The saturation field of the spin-½ Heisenberg kagome strip

Each cell n ∈ ℤ has spins aₙ, bₙ, cₙ, dₙ and fₙ of length ½ (ħ = 1), and

H = H₀ − h Sᶻ_total, with H₀ = Σₙ [aₙ·cₙ + bₙ·cₙ + cₙ·dₙ + cₙ·fₙ + aₙ·dₙ + bₙ·fₙ + 0.5 (dₙ·aₙ₊₁ + fₙ·bₙ₊₁)].

Bracket h_sat, the least h at which the polarized state is a ground state.

Upper bounds are rounded up, after adding a tiny safety margin.

The polarized state has ⟨H₀⟩ = 6 × 1/4 + 2 × 0.5 × 1/4 = 1.75 per cell. A magnon (one spin lowered by a step) of momentum k costs an eigenvalue of h + T, where the Hermitian matrix T has

T_aa = −1.25, T_bb = −1.25, T_cc = −2, T_dd = −1.25, T_ff = −1.25, T_ab = 0, T_ac = 0.5, T_ad = 0.5 + 0.25 e^(−ik), T_af = 0, T_bc = 0.5, T_bd = 0, T_bf = 0.5 + 0.25 e^(−ik), T_cd = 0.5, T_cf = 0.5, T_df = 0.

With u = cos k, det(h + T) = (h² − 2.5h − 0.25u + 1.25)(h³ − 4.5h² − 0.25uh + 5.25h + 0.75u − 0.75). This is h(h − 2)²(h − 2.5)(h − 0.5) at k = 0 and (h − 1)(h − 1.5)²(h² − 3h + 1) at k = π. Over all k, the largest root in h occurs at k = π. Below it a magnon lowers the energy, so h_sat ≥ h₁ = (3 + √5)/2 ≈ 2.61803.

For each spin let ν = ½ − Sᶻ and β = S⁺. Then, summing the quadratic form over sites, H = const + β†(h + T)β + V, with

V = Σₙ [ν(aₙ)ν(cₙ) + ν(bₙ)ν(cₙ) + ν(cₙ)ν(dₙ) + ν(cₙ)ν(fₙ) + ν(aₙ)ν(dₙ) + ν(bₙ)ν(fₙ) + 0.5 [ν(dₙ)ν(aₙ₊₁) + ν(fₙ)ν(bₙ₊₁)]].

Every part is nonnegative at h₁, so h_sat = h₁ exactly.

For comparison, H is the sum of the translates of

K = a₁·c₁ + b₁·c₁ + c₁·d₁ + c₁·f₁ + a₁·d₁ + b₁·f₁ + (1/2) (d₁·a₂ + f₁·b₂) − h[(1/2) (aᶻ₁ + aᶻ₂ + bᶻ₁ + bᶻ₂) + cᶻ₁ + dᶻ₁ + fᶻ₁],

whose polarized state lies below all its states with 1, 2, 3 and 4 magnons beyond h ≈ 3.00000, 2.538, 1.928 and 1.602 respectively (no larger number needs more than the highest of these), so h_sat ≤ 3.00001. Adding to K the best terms that cancel between translates gives 2.61804.

With coupling g on dₙ·aₙ₊₁ + fₙ·bₙ₊₁, the cluster a₁…d₂ confirms each h₁ as h_sat to 0.00001:

g | h₁ | reached at
−0.5 | 2.5 | k = 0
0.25 | (11 + √89)/8 ≈ 2.5542 | k = π
0.75 | (13 + √73)/8 ≈ 2.6930 | k = π
1 | (7 + √17)/4 ≈ 2.7808 | k = π
1.5 | 3 | every k
2 | 3.5 | k = 0